Casimir bounds for spins 1/2 on an elongated square bipyramid

All 10 sites have spin s = 1/2. H = Σ J Sᵢ·Sⱼ over 20 bonds:
J = 1 on 1–2, 1–4, 1–5, 1–9, 2–3, 2–6, 2–9, 3–4, 3–7, 3–9, 4–8, 4–9, 5–6, 5–8, 5–10, 6–7, 6–10, 7–8, 7–10, 8–10
Bound E₀, the lowest of its 1024 energies, by splitting H into solvable pieces.

Bounds are rounded outwards (lower ones down, upper ones up). Gaps, the slack and its shares come from the printed numbers.

If H is a sum of pieces, E₀ is at least the sum of their lowest eigenvalues. S(A) sums the spins on the sites A, so S(A)² = Σ s(s+1) + 2Σ Sᵢ·Sⱼ. Two such spins of sizes a and b, coupled to c (written a ⊗ b → c), have S(A)·S(B) = [c(c+1) − a(a+1) − b(b+1)]/2. Images are under the 16 symmetries generated by (1 2)(3 4)(5 6)(7 8), (1 4 3 2)(5 8 7 6) and (1 5)(2 6)(3 7)(4 8)(9 10).

Minimizing each bond, E₀ ≥ −20×(1/2)×(1/2 + 1) = −15. That would need S₁·S(2,4,5,9) = −4×0.75 = −3, below its minimum −1.5.

A star is a site with some of its neighbours. A linear program shares the couplings among stars:
  0.5 S₁·S(2,4,5,9) ≥ −0.5×(1/2)×(2 + 1) = −0.75 [8 images]
  0.5 S₉·S(1,2,3,4) ≥ −0.5×(1/2)×(2 + 1) = −0.75; likewise S₁₀·S(5,6,7,8)
Pairs in several pieces get their full J: 2×0.5 = 1 on 1–2, 1–5, 1–9 (and pairs equivalent by symmetry). So E₀ ≥ −8×0.75 − 2×0.75 = −7.5. No weights do better: ⟨Sᵢ·Sⱼ⟩ = −0.25 on 1–2, 1–4, 2–3, 3–4, 5–6, 5–8, 6–7, 7–8; −0.625 on 1–5, 2–6, 3–7, 4–8; −0.375 on 1–9, 2–9, 3–9, 4–9, 5–10, 6–10, 7–10, 8–10 obeys all such inequalities at this energy. But it makes S(1,2,9)² = 2.25 + 2×(−0.25 − 2×0.375) = 0.25, below its minimum 0.75.

Adding triangles:
  0.25 S₁·S(2,5) ≥ −0.25×(1/2)×(1 + 1) = −0.25 [16 images]
  0.25 S(1,2,9)² ≥ 0.25×(1/2)×(3/2) = 0.1875 [8 images]
Pairs in several pieces get their full J: 0.5 + 2×0.25 = 1 on 1–2; 4×0.25 = 1 on 1–5; 2×0.5 = 1 on 1–9 (and pairs equivalent by symmetry). Subtract the squares' s(s+1) terms, 6×0.75 = 4.5. So E₀ ≥ −16×0.25 + 8×0.1875 − 4.5 = −7. Bicliques such as S(1,3)·S(2,4,9) gain nothing.

S(A)², S(B)² and S(A)·S(B) commute, so mixed pieces are solvable too, bonded or not:
  (13/125) S(1,3,9)·S(2,4,5,7) + (13/125) S(1,3,9)² + (13/1000) S(2,4,5,7)² is least at 3/2 ⊗ 2 → 1/2: (13/125)×(−9/2) + (13/125)×(15/4) + (13/1000)×6 = 0 [4 images]
  −(13/125) S₁·S(3,6,7,8,10) + (17/1000) S(3,6,7,8,10)² is least at 1/2 ⊗ 3/2 → 2: −(13/125)×(3/4) + (17/1000)×(15/4) = −57/4000 [8 images]
  (9/25) S₁·S(2,4,5,9) + (9/200) S(2,4,5,9)² is least at 1/2 ⊗ 2 → 3/2: (9/25)×(−3/2) + (9/200)×6 = −27/100 [8 images]
  −(23/500) S(1,3)·S(6,10) − (3/40) S(1,3)² + (23/1000) S(6,10)² is least at 1 ⊗ 1 → 2: −(23/500)×1 − (3/40)×2 + (23/1000)×2 = −3/20 [8 images]
  −(2/125) S₉·S(5,6) + (1/500) S(5,6)² is least at 1/2 ⊗ 1 → 3/2: −(2/125)×(1/2) + (1/500)×2 = −1/250 [8 images]
  (1/250) S₁·S₅ ≥ −(1/250)×(1/2)×(1/2 + 1) = −3/1000; likewise S₂·S₆, S₃·S₇ and S₄·S₈
Pairs in several pieces get their full J: 2×9/25 + 2×13/125 + 2×17/500 + 1/250 = 1 on 1–2, 1–5; 26/125 + 2×9/100 + 2×17/500 + 2×13/500 − 2×13/125 − 2×3/20 = 0 on 1–3; 2×9/100 + 2×17/500 + 2×13/500 − 2×23/500 − 2×13/125 = 0 on 1–6; 2×13/125 − 2×13/125 = 0 on 1–7; 9/25 + 26/125 + 13/125 + 2×9/100 + 23/500 + 3×17/500 = 1 on 1–9; 13/125 + 9/100 + 17/500 − 2×2/125 − 2×23/500 − 13/125 = 0 on 1–10 (and pairs equivalent by symmetry). Subtract the squares' s(s+1) terms, (347/125)×(3/4) = 1041/500. So E₀ ≥ −8×57/4000 − 8×27/100 − 8×3/20 − 8×1/250 − 4×3/1000 − 1041/500 = −28/5.

Any state's mean energy bounds E₀ from above. A collinear state with 2, 4, 5, 7 down frustrates 1–9, 3–9, 6–10, 8–10 and gives −16×0.25 + 4×0.25 = −3. In a coupled state Sᵢ acts as gᵢS(A) (projection theorem), with g = 1 at first. Joining A to B adds the energy K times the product S(A)·S(B), where K = Σ J gᵢgⱼ over the bonds between them:
  Align S(1,3) to 1: g = 1/2.
  Align S(5,7) to 1: g = 1/2.
  S(1,3) with S₉, 1 ⊗ 1/2 → 1/2: product (0.75 − 2 − 0.75)/2 = −1, K = 2×1×(1/2) = 1, energy −1; g scales by (2 − 1)/0.75 = 4/3 and −1/3.
  S(1,3,9) with S₆, 1/2 ⊗ 1/2 → 1: product (2 − 0.75 − 0.75)/2 = 0.25, K = 0, energy 0; g scales by 1/2 and 1/2.
  S(5,7) with S₁₀, 1 ⊗ 1/2 → 1/2: product (0.75 − 2 − 0.75)/2 = −1, K = 2×1×(1/2) = 1, energy −1; g scales by (2 − 1)/0.75 = 4/3 and −1/3.
  S(1,3,6,9) with S₂, 1 ⊗ 1/2 → 1/2: product (0.75 − 2 − 0.75)/2 = −1, K = 2×1×(1/3) + 1×(1/2) + 1×(−1/6) = 1, energy −1; g scales by (2 − 1)/0.75 = 4/3 and −1/3.
  S₄ with S(5,7,10), 1/2 ⊗ 1/2 → 1: product (2 − 0.75 − 0.75)/2 = 0.25, K = 0, energy 0; g scales by 1/2 and 1/2.
  S(1,2,3,6,9) with S₈, 1/2 ⊗ 1/2 → 1: product (2 − 0.75 − 0.75)/2 = 0.25, K = 0, energy 0; g scales by 1/2 and 1/2.
  S(1,2,3,6,8,9) with S(4,5,7,10), 1 ⊗ 1 → 0: product (0 − 2 − 2)/2 = −2, K = 53/54, energy −53/27.
So E₀ ≤ −3×1 − 53/27 = −134/27, with S = 0.

method | certified E₀ | relative gap to −5.3228
20 bonds | ≥ −15.0000 | 182%
+ 110 stars | ≥ −7.5000 | 41%
+ 8 triangles | ≥ −7.0000 | 32%
+ 18 bicliques | ≥ −7.0000 | 32%
40 pieces as above | ≥ −5.6000 | 5.2%
best mixed pieces found (<0.1 s) | ≥ −5.5766 | 4.8%
SDP, ⟨O†O⟩ ≥ 0 for O linear in the spins (8 moments, <0.1 s) | ≥ −9.7501 | 83%
SDP, O quadratic (73 moments, 0.1 s) | ≥ −5.4119 | 1.7%
collinear | ≤ −3.0000 | 44%
coupled | ≤ −4.9629 | 6.8%
diagonalization (blocks ≤ 90, <0.1 s) | −5.3229 to −5.3228 | 0

Uncertified ⟨Sᵢ·Sⱼ⟩, averaged over images, in the ground state (coupled state in brackets): −0.281 (−0.278) on 1–2, −0.460 (−0.324) on 1–5, −0.155 (−0.181) on 1–9. The last split's slack, −5.3228 + 5.6 = 0.2772, divides among its pieces by how far their means in that state (from unrounded correlations) exceed their minima:
piece | mean | minimum | share with images
−0.046 S(1,3)·S(6,10) − 0.075 S(1,3)² + 0.023 S(6,10)² | −0.1386 | −0.15 | 33%
0.36 S₁·S(2,4,5,9) + 0.045 S(2,4,5,9)² | −0.2603 | −0.27 | 28%
0.104 S(1,3,9)·S(2,4,5,7) + 0.104 S(1,3,9)² + 0.013 S(2,4,5,7)² | 0.0114 | 0 | 16%
−0.104 S₁·S(3,6,7,8,10) + 0.017 S(3,6,7,8,10)² | −0.0100 | −57/4000 | 12%
−0.016 S₉·S(5,6) + 0.002 S(5,6)² | −0.0010 | −0.004 | 9%
0.004 S₁·S₅ | −0.0018 | −0.003 | 2%

Diagonalization finds S = 0 for the ground state. It puts other total spins, led by 1, above −4.9526, so at least 0.3702 higher.